Local-energy lower bounds in the symmetric S sector of (K⁻, K⁻, ⁷Li)

Particles 1 and 2 are kaons of mass 1, and 3 is a ⁷Li nucleus of mass 13.23, idealized as nonrelativistic point charges in continuous space. With ħ, e and the kaon's mass set to 1,
H = p₁²/2 + p₂²/2 + p₃²/26.46 − 3/r₁ − 3/r₂ + 1/r₁₂,
where r₁ and r₂ are measured from particle 3 and p₃ = −p₁ − p₂.
The symmetric S sector has L = 0, even parity and symmetry in the positions of 1 and 2. Its continuum starts at E∞ = −4.18376669…, the 1s energy of (K⁻, ⁷Li), whose reduced mass is about 0.9297. Bound the bottom E₁ of its spectrum from below without knowing any higher level, with gaps relative to the binding energy B = E∞ − E₁.

Bounds and the final range are rounded outwards (lower ends down, upper ends up). Gaps come from the printed numbers.

Barta's inequality. Take φ = exp(−S), which needn't be normalizable. Writing ψ = φf gives ⟨H⟩ = ∫ |φ|² Σᵢ|∇ᵢf|²/(2mᵢ) + ⟨Hφ/φ⟩, so E₁ is at least the infimum of the local energy Hφ/φ = V + Σᵢ(ΔᵢS − |∇ᵢS|²)/(2mᵢ). The poles of the potential V cancel if S's slope in each distance is exactly that pair's reduced mass times its attraction, here (1323/1423) × 3 and −0.5 × 1. That gives S₀ ≈ 2.78918r₁ + 2.78918r₂ − 0.5r₁₂ and, with θᵢ the angle at particle i,
Hφ/φ ≈ −8.618 + 1.395 cos θ₁ + 1.395 cos θ₂ − 0.588 cos θ₃.
This is least on a straight line, since a stationary triangle would need all three cosines' coefficients to share a strict sign. With particle 1, 2 or 3 in the middle it is −9.206, −9.206 or −5.240, so E₁ ≥ −9.21. Dropping the repulsion and p₃² gives −9, which is better. From above, 154 Hylleraas terms give E₁ ≤ −6.75525, which sets the scale B ≈ 2.571.

Cubic corrections. Take S = S₀ + P/(ℓ² + r₁² + r₂²) with ℓ = 1, where the cubic P leaves those slopes unchanged wherever two particles meet. Hφ/φ is concave in P, so the best P solves a convex problem. Its terms were dropped one at a time, always the one least missed on a sample of triangles. The table admits them in the reverse order, and gives the best bound so far:
term added | E₁ ≥ | gap/B
r₁₂² | −9.21 | 0.95
(r₁³ + r₂³) | −8.17 | 0.55
(r₁ + r₂)(r₁r₂ − r₁₂²) | −7.733 | 0.38
[r₁r₂(r₁ + r₂ − r₁₂) + r₁₂(r₁² + r₂²)/2] | −7.72 | 0.38
r₁₂³ | −7.441 | 0.27
(r₁² + r₂²) | −7.39 | 0.25
With all the terms, ℓ = 0.3 gives −7.596, ℓ = 0.5 gives −7.492 and ℓ = 3 gives −7.592.

Certificates. Clearing denominators turns Hφ/φ − E into a polynomial of degree 11, and its Bernstein coefficients are checked to be nonnegative on boxes of size and shape that cover all triangles, however large. With P's coefficients rounded, which can cost a little,
P = 0.45r₁₂² − 0.82(r₁³ + r₂³) proves E₁ ≥ −8.17;
P = 0.37r₁₂² − 0.44(r₁³ + r₂³) − 0.1(r₁ + r₂)(r₁r₂ − r₁₂²) proves E₁ ≥ −7.76;
P = 0.19(r₁² + r₂²) + 0.281r₁₂² − 0.695(r₁³ + r₂³) − 0.226r₁₂³ − 0.373(r₁ + r₂)(r₁r₂ − r₁₂²) + 0.456[r₁r₂(r₁ + r₂ − r₁₂) + r₁₂(r₁² + r₂²)/2] proves E₁ ≥ −7.392. On a few triangles, the local energy of S₀ compares as follows with that for the last P, whose three parts use the unrounded slopes:
r₁, r₂, r₁₂ | Hφ/φ for S₀ | S's three slopes | V | terms linear in S | quadratic term | Hφ/φ
0.3, 0.6, 0.3 | −9.21 | 2.78, 2.51, −0.273 | −11.67 | 12.64 | −8.23 | −7.26
0.3, 0.6, 0.6 | −7.20 | 2.78, 2.54, −0.144 | −13.33 | 13.70 | −7.36 | −6.99
0.3, 1.5, 1.2 | −9.21 | 2.84, 2.07, −0.00965 | −11.167 | 11.610 | −7.068 | −6.625
0.6, 3, 3 | −7.17 | 2.89, 1.99, −0.0218 | −5.67 | 5.86 | −6.63 | −6.44
0.9, 1.2, 1.5 | −6.67 | 2.56, 2.27, 0.0194 | −5.17 | 4.56 | −6.38 | −6.99
1.8, 2.4, 3 | −6.67 | 2.54, 2.18, 0.00657 | −2.5833 | 2.1650 | −6.0564 | −6.4747

What holds the cubic bound down at ℓ = 1. The dual optimum (uncertified) is a distribution over the triangles where Hφ/φ is least, here with r₁ ≤ r₂. Each row merges nearby triangles and shows the heaviest:
weight | r₁, r₂, r₁₂
54% | 0.67, 0.68, 1.15
19% | ≈ 0, 0.555, 0.555 (flat)
15% | infinitely large, as 0.32 : 1.00 : 0.68 (flat)
12% | 0.214, 0.422, 0.208 (flat)
< 1% | all others

Higher degrees. Take S = S₀ + P/(ℓ² + r₁² + r₂²)ⁿ, with P of degree 2n + 1 and ℓ from a coarse scan:
n | coefficients | ℓ | E₁ ≥ | gap/B | seconds
1 | 6 | 1 | −7.39 | 0.25 | 0.4
2 | 23 | 0.8 | −6.857 | 0.040 | 1
3 | 55 | 0.5 | −6.779 | 0.0092 | 8
4 | 106 | 0.5 | −6.76031 | 0.0020 | 40
So −6.76031 ≤ E₁ ≤ −6.75525. The binding energy lies between 2.57148 and 2.57655.